Ground-state bootstrap of a triangle of double wells

On the whole of ℝ³, with ħ = 1, H = ½(p_x² + p_y² + p_z²) + V and
  V = −0.5(x² + y² + z²) + 0.5(x⁴ + y⁴ + z⁴) + 0.5xz + 0.1[(x − y)⁴ + (y − z)⁴].
Bound the ground energy E₀ on both sides.

Bounds, including derived ones, are rounded outwards (lower ones down, upper ones up). Widths and growth factors come from the printed numbers, and keep two significant digits.

Expanded, V = 0.6x⁴ − 0.4x³y + 0.6x²y² − 0.4xy³ + 0.7y⁴ − 0.4y³z + 0.6y²z² − 0.4yz³ + 0.6z⁴ − 0.5x² + 0.5xz − 0.5y² − 0.5z². The ground state is invariant under (x, y, z) → (−x, −y, −z) and (x, z) → (z, x). The partial derivatives of V are
  V_x = 2.4x³ − 1.2x²y + 1.2xy² − 0.4y³ − x + 0.5z
  V_y = −0.4x³ + 1.2x²y − 1.2xy² + 2.8y³ − 1.2y²z + 1.2yz² − 0.4z³ − y
  V_z = −0.4y³ + 1.2y²z − 1.2yz² + 2.4z³ + 0.5x − z
Stationarity, ⟨[H, O]⟩ = 0, gives
  O = xp_x: ⟨p_x²⟩ = 2.4⟨x⁴⟩ − 1.2⟨x³y⟩ + 1.2⟨x²y²⟩ − 0.4⟨xy³⟩ − ⟨x²⟩ + 0.5⟨xz⟩
  O = yp_y: ⟨p_y²⟩ = −0.4⟨x³y⟩ + 1.2⟨x²y²⟩ − 1.2⟨xy³⟩ + 2.8⟨y⁴⟩ − 1.2⟨y³z⟩ + 1.2⟨y²z²⟩ − 0.4⟨yz³⟩ − ⟨y²⟩
  O = xp_y − yp_x: −0.4⟨x⁴⟩ − 1.2⟨x³y⟩ + 1.6⟨xy³⟩ − 1.2⟨xy²z⟩ + 1.2⟨xyz²⟩ − 0.4⟨xz³⟩ + 0.4⟨y⁴⟩ − 0.5⟨yz⟩ = 0
  O = yp_z − zp_y: 0.4⟨x³z⟩ − 1.2⟨x²yz⟩ + 1.2⟨xy²z⟩ − 0.4⟨y⁴⟩ − 1.6⟨y³z⟩ + 1.2⟨yz³⟩ + 0.4⟨z⁴⟩ + 0.5⟨xy⟩ = 0
So E₀ = ⟨ε⟩, with ε = 1.8x⁴ − 1.2x³y + 1.8x²y² − 1.2xy³ + 2.1y⁴ − 1.2y³z + 1.8y²z² − 1.2yz³ + 1.8z⁴ − x² + xz − y² − z².

Every state has ⟨O†O⟩ ≥ 0, and the ground state also has ⟨O†[H, O]⟩ ≥ 0, as O cannot lower its energy. For O = ∂_x + W, with a polynomial W, these are ⟨P⟩ ≥ 0 and ⟨N⟩ ≥ 0, where
  P = xV_x + W² − W_x, N = ½V_xx − 2WV_x + 0.5|∇W|², and likewise in the other variables.

From below:
  O = ∂_x + 0.9x − 0.2y + 0.2z: P₁ = 2.4x⁴ − 1.2x³y + 1.2x²y² − 0.4xy³ − 0.19x² − 0.36xy + 0.86xz + 0.04y² − 0.08yz + 0.04z² − 0.9
  O = ∂_y − 0.2x + 1.2y − 0.2z: P₂ = −0.4x³y + 1.2x²y² − 1.2xy³ + 2.8y⁴ − 1.2y³z + 1.2y²z² − 0.4yz³ + 0.04x² − 0.48xy + 0.08xz + 0.44y² − 0.48yz + 0.04z² − 1.2
  O = ∂_z + 0.2x − 0.2y + 0.9z: P₃ = −0.4y³z + 1.2y²z² − 1.2yz³ + 2.4z⁴ + 0.04x² − 0.08xy + 0.86xz + 0.04y² − 0.36yz − 0.19z² − 0.9
  ε − 0.5P₁ − 0.5P₂ − 0.5P₃ = 0.6x⁴ − 0.4x³y + 0.6x²y² − 0.4xy³ + 0.7y⁴ − 0.4y³z + 0.6y²z² − 0.4yz³ + 0.6z⁴ − 0.945x² + 0.46xy + 0.1xz − 1.26y² + 0.46yz − 0.945z² + 1.5
This equals 0.58 + vᵀGv, where the positive pivots of G's Gaussian elimination show that it is a sum of squares:
  v = (z², yz, y², xz, xy, x², 1), G = [0.6, −0.2, 0.237, 0, −0.0187, −0.019, −0.4725; −0.2, 0.126, −0.2, 0.0187, 0.0687, −0.0187, 0.23; 0.237, −0.2, 0.7, −0.0687, −0.2, 0.237, −0.63; 0, 0.0187, −0.0687, 0.038, 0.0187, 0, 0.05; −0.0187, 0.0687, −0.2, 0.0187, 0.126, −0.2, 0.23; −0.019, −0.0187, 0.237, 0, −0.2, 0.6, −0.4725; −0.4725, 0.23, −0.63, 0.05, 0.23, −0.4725, 0.92], pivots ≈ 0.60, 0.059, 0.36, 0.030, 0.046, 0.079, 0.023
Hence E₀ ≥ 0.58.

From above:
  O = ∂_x + 2.3x − 0.1y + 0.1z: N₄ = −11.04x⁴ + 6x³y − 0.48x³z − 5.76x²y² + 0.24x²yz + 2.08xy³ − 0.24xy²z − 0.08y⁴ + 0.08y³z + 8.2x² − 1.4xy − 2.1xz + 0.6y² + 0.1yz − 0.1z² + 2.155
  O = ∂_y − 0.1x + 2.3y − 0.1z: N₅ = −0.08x⁴ + 2.08x³y − 0.08x³z − 5.76x²y² + 0.24x²yz + 6.08xy³ − 0.48xy²z + 0.24xyz² − 0.08xz³ − 12.88y⁴ + 6.08y³z − 5.76y²z² + 2.08yz³ − 0.08z⁴ + 0.6x² − 1.4xy + 8.8y² − 1.4yz + 0.6z² + 2.155
  O = ∂_z + 0.1x − 0.1y + 2.3z: N₆ = 0.08xy³ − 0.24xy²z + 0.24xyz² − 0.48xz³ − 0.08y⁴ + 2.08y³z − 5.76y²z² + 6yz³ − 11.04z⁴ − 0.1x² + 0.1xy − 2.1xz + 0.6y² − 1.4yz + 8.2z² + 2.155
  −ε − 0.2N₄ − 0.2N₅ − 0.2N₆ = 0.424x⁴ − 0.416x³y + 0.112x³z + 0.504x²y² − 0.096x²yz − 0.448xy³ + 0.192xy²z − 0.096xyz² + 0.112xz³ + 0.508y⁴ − 0.448y³z + 0.504y²z² − 0.416yz³ + 0.424z⁴ − 0.74x² + 0.54xy − 0.16xz − y² + 0.54yz − 0.74z² − 1.293
This equals −2.1 + vᵀGv:
  v = (z², yz, y², xz, xy, x², 1), G = [0.424, −0.208, 0.17, 0.056, −0.023, −0.01, −0.37; −0.208, 0.164, −0.224, −0.025, 0.077, −0.023, 0.27; 0.17, −0.224, 0.508, 0.019, −0.224, 0.17, −0.5; 0.056, −0.025, 0.019, 0.02, −0.025, 0.056, −0.08; −0.023, 0.077, −0.224, −0.025, 0.164, −0.208, 0.27; −0.01, −0.023, 0.17, 0.056, −0.208, 0.424, −0.37; −0.37, 0.27, −0.5, −0.08, 0.27, −0.37, 0.807], pivots ≈ 0.42, 0.062, 0.12, 0.012, 0.013, 0.042, 0.030
Hence E₀ ≤ 2.1.

Give weight 1 to x, y and z and weight 2 to each momentum. Both conditions, for all O up to a total weight, and stationarity, for products of two such O, form a semidefinite program in the moments. Its least and greatest ⟨H⟩ bound E₀, and its duals are checked exactly. The width between the bounds is relative to the zero-point energy, E₀ − min V ≈ 1.75.

constraints | free moments | lower | upper | width | seconds
⟨V⟩ with position moments only | 13 | −0.4688 | none | — | 0.03
weight 2, without ⟨O†[H, O]⟩ ≥ 0 | 12 | 0.64 | none | — | 0.04
weight 2 (13 operators) | 12 | 0.64 | 2.02 | 0.79 | 0.07
weight 3 (32 operators) | 32 | 1.2677 | 1.39 | 0.070 | 0.2
weight 4 (71 operators) | 65 | 1.277175 | 1.2799 | 0.0016 | 1
weight 5 (140 operators) | 129 | 1.27724425 | 1.2772521 | 4.5×10⁻⁶ | 8
weight 6 (259 operators) | 225 | 1.27724461 | 1.27724469 | 4.6×10⁻⁸ | 67

Trial states give E₀ ≤ 1.338 (Hartree product) and E₀ ≤ 1.27724463 (24 oscillator states a variable). The bootstrap's upper bound passes the first at weight 4.

With constraints left out at weight 4, each bound's distance from the opposite end of the best interval, [1.27724461, 1.27724463], grows by the factor in brackets:

restriction | lower | upper
momenta appear in no product | 1.257 (×290) | 1.97 (×260)
no product of two momenta | 1.27666 (×8.4) | 1.2804 (×1.2)
no O above weight 2 mixes variables | 1.254 (×330) | 1.337 (×23)
no O above weight 2 mixes three variables | 1.277145 (×1.4) | 1.2802 (×1.1)
no O of weight 4 acts on x or z | 1.2697 (×110) | 1.368 (×34)

The same constraints bound other means. The further columns are uncertified.

mean of | certified at weight 4 | a loose optimum at weight 2, without ⟨O†[H, O]⟩ ≥ 0 | Hartree product state
x² | [0.4021, 0.4050] | 0.62 | 0.38
y² | [0.3559, 0.3578] | 0.45 | 0.33
xy | [0.0555, 0.0569] | 0.073 | 0 within 10⁻⁴
xz | [−0.0462, −0.0435] | −0.16 | 0 within 10⁻⁴
x⁴ | [0.4265, 0.4284] | 0.41 | 0.38
p_x² | [0.6731, 0.6746] | 0.44 | 0.68

The covariance of x and y is in [0.0555, 0.0569], so they are correlated. The variance of x is at least 0.402, so the dipole sum rule makes its polarizability at least 4 × 0.402² ≥ 0.646. The harmonic approximation min V + ½Σω, with min V ≈ −0.469 and ω ≈ 0.45, 1.73, 2.07, gives 1.656, which is provably too high.